The spin of four strongly repelling electrons on a seven-site cluster with 13 bonds

The seven sites have one orbital each, and the 13 bonds are 1–2–…–7, 1–4, 1–5, 2–4, 2–6, 2–7, 3–5 and 4–6. The Hamiltonian is H = −t Σ hᵢⱼ + U Σ nᵢ↑nᵢ↓, where hᵢⱼ = Σσ (c†ᵢσ cⱼσ + h.c.) hops along a bond. Here t = −1, so energies are in units of |t|.

This finite Hubbard model holds four electrons, and E(S) is its lowest energy with total spin S. Which spin does the ground state have at large U, and from which U on can that be proved?

Each U that suffices for the proof is rounded up, as are bounds marked ≤. Ratios come from the printed numbers.

The one-electron levels are −2.48410, −1.58667, −0.88480, 0 (twice), 1.02005 and 3.93552. The fully polarized state fills the lowest four, for an energy of −4.9556 at any U. Let T be the hopping, P project on states with no doubly occupied site, and Q = 1 − P. At U = ∞ only PTP is left.

S | multiplets in P | in Q | lowest of T | lowest of PTP
0 | 70 | 126 | −8.1415 | −5.618797
1 | 105 | 105 | −7.4397 | −5.646753
2 | 35 | 0 | −4.9556 | −4.955575

The triplet wins at U = ∞, and since that state feels no repulsion, its energy E* ≈ −5.646753 is an upper bound at every U. For another spin, let γ be the height of PTP above E*, and κ the depth of T below E*, so that Q(H − E*)Q ≥ U − κ. With B = QTP, the Schur complement shows that this spin lies above E* once U > κ + ‖B(PTP − E*)⁻¹B†‖, and more crudely once U > κ + ‖B‖²/γ. For S = 0 the crude value is about 2.4947 + 23.13/0.027956. Keeping all of QHQ gives the exact U at which the spin passes E*. Each value is rounded up and verified (0.03 s in all), and covers every larger U. S = 2 has no states in Q, and stays above E*.

S | κ | γ | ‖B‖² | U that suffices: crude | with the resolvent | with all of QHQ
0 | 2.4947 | 0.027956 | 23.13 | 830 | 257 | 252

So the ground state is a triplet for every U ≥ 252. The crude test asks for 3.3 times that, and the resolvent for 1.02 times. The triplet's own energy is lower at finite U, and an upper bound found at one U holds for all smaller U. Using it in place of E* extends the proof a step at a time.

from U | E(1) ≤ | first other spin to reach it | proved down to U
252 | −5.6697 | 0 | 138
138 | −5.6884 | 0 | 100
100 | −5.7040 | 0 | 81.3
81.3 | −5.7169 | 0 | 70.4
70.4 | −5.7275 | 0 | 63.4
63.4 | −5.7361 | 0 | 58.6
58.6 | −5.7432 | 0 | 55.2
55.2 | −5.7490 | 0 | 52.6

Together these prove S = 1 for all U ≥ 52.6, where we stop. Uncertified values of E(S) − E*, for the spins that depend on U, are:

U | S = 0 | S = 1
10 | −0.563 | −0.483
20 | −0.296 | −0.266
50 | −0.109 | −0.113
100 | −0.042 | −0.057
200 | −0.007 | −0.029
500 | 0.014 | −0.012
1000 | 0.021 | −0.006

Other electron numbers N < 7 go the same way.

N | E* | other S | κ | γ | ‖B‖² | U with the resolvent | with all of QHQ
2 | −4.0708 (S = 1) | 0 | 0.8974 | 0.0212 | 16.38 | 162 | 157
3 | −5.2255 (S = 1/2) | 3/2 | −0.2699 | 0.2699 | 0.00 | 0 | 0
5 | −5.0632 (S = 1/2) | 3/2 | 2.3765 | 0.0276 | 19.41 | 190 | 186
5 | the same | 5/2 | −0.1076 | 0.1076 | 0.00 | 0 | 0
6 | −3.9355 (S = 3) | 0 | 5.9756 | 0.7987 | 26.83 | 23.7 | 16.6
6 | the same | 1 | 5.0908 | 0.3900 | 25.05 | 29.5 | 23.5
6 | the same | 2 | 3.5042 | 0.0849 | 17.76 | 50.2 | 45.6